A renormalized lower bound for the spin-½ Ising chain with a field along z and a Dzyaloshinskii–Moriya term

Each site n ∈ ℤ has a spin Sₙ of length ½ (ħ = 1), and

H = Σₙ [−SˣₙSˣₙ₊₁ − 0.5 Sᶻₙ + 0.25 (SᶻₙSˣₙ₊₁ − SˣₙSᶻₙ₊₁)].

Bound the ground-state energy per site, e, by consistent marginals that a matrix-product tensor compresses.

Bounds are rounded outwards (lower ones down, upper ones up). Gaps come from the printed numbers.

Take the matrix-product state with A(↑) = [[15, 2], [2, 8]] and A(↓) = [[7, −5], [−5, −5]]. On the entries 11, 12, 22 of a symmetric M, its transfer map M → ΣAMAᵀ is [[274, −10, 29], [−5, 114, 41], [29, 82, 89]], with leading eigenvalue 278.46. Contracting with the fixed point [[0.864, 0.008], [0.008, 0.136]] (shown rounded) on both sides gives ⟨SˣₙSˣₙ₊₁⟩ = 0.1669, ⟨Sᶻₙ⟩ = 0.3024 and ⟨SᶻₙSˣₙ₊₁ − SˣₙSᶻₙ₊₁⟩ = 0.0000, so e ≤ −0.3181. Bond dimension χ = 48 gives e ≤ −0.31831. The best product state found has −0.31250, which puts the correlation energy at about 0.00581. Gaps to −0.31831, in brackets below, are fractions of that.

Minimizing the energy over density matrices of a window whose left and right marginals agree gives e ≥ −0.354 on 2 sites (614%), −0.334 on 3 (270%), −0.3267 on 4 (144%), −0.3237 on 5 (93%), −0.3220 on 6 (64%) and −0.3210 on 7 (46%), the last in 3 s.

Beyond six sites, keep only ω = (1⊗W⊗1)ρ(1⊗W⊗1)ᵀ, of side 4χ², where W sends the inner spins to the product of their matrices: ↑↑ → [[229, 46], [46, 68]], ↑↓ → [[95, −85], [−26, −50]], ↓↑ → [[95, −26], [−85, −50]], ↓↓ → [[74, −10], [−10, 50]], and so on. If R and L multiply in one more spin's matrix on the right and on the left, the next length's ω′ ⪰ 0 has tr_right ω′ = (1⊗R)ω(1⊗R)ᵀ and tr_left ω′ = (L⊗1)ω(L⊗1)ᵀ. The true state meets all these conditions whatever the tensor, so each entry below is a lower bound on e. A column ends when it stalls, closes the gap or reaches a preset length.

sites | side of ρ | the tensor above | a χ = 3 tensor with energy −0.31826 | a χ = 4 tensor with energy −0.31830
8 | 256 | −0.3204 (36%), 0.2 s | −0.3204 (36%), 0.7 s | −0.3204 (36%), 3 s
12 | 4096 | −0.31925 (16%), 0.3 s | −0.31923 (16%), 1 s | −0.31923 (16%), 13 s
16 | 65536 | −0.31888 (9.8%), 0.5 s | −0.31883 (9.0%), 3 s | −0.31883 (9.0%), 23 s
24 | 2²⁴ | −0.31866 (6.0%), 0.7 s | −0.31855 (4.1%), 5 s | −0.31855 (4.1%), 48 s
32 | 2³² | −0.31861 (5.2%), 1 s | −0.31845 (2.4%), 6 s | not run

Compression leaves a gap of 0.00014 at best in this table, 19 times smaller than the 0.00269 of seven full sites. A random χ = 2 tensor gives −0.3202 (33%) on 12 sites. Altogether −0.31845 ≤ e ≤ −0.31831. The lower bound comes from the table's entry for 32 sites and χ = 3, and the upper from the state with χ = 48, by separate certificates that are not printed.

uncertified mean | optimum on 32 sites, χ = 3 | a trial state of large χ
SˣₙSˣₙ₊₁ | 0.1591 | 0.1590
Sᶻₙ | 0.3186 | 0.3186
SᶻₙSˣₙ₊₁ − SˣₙSᶻₙ₊₁ | −0.00003 | −0.00003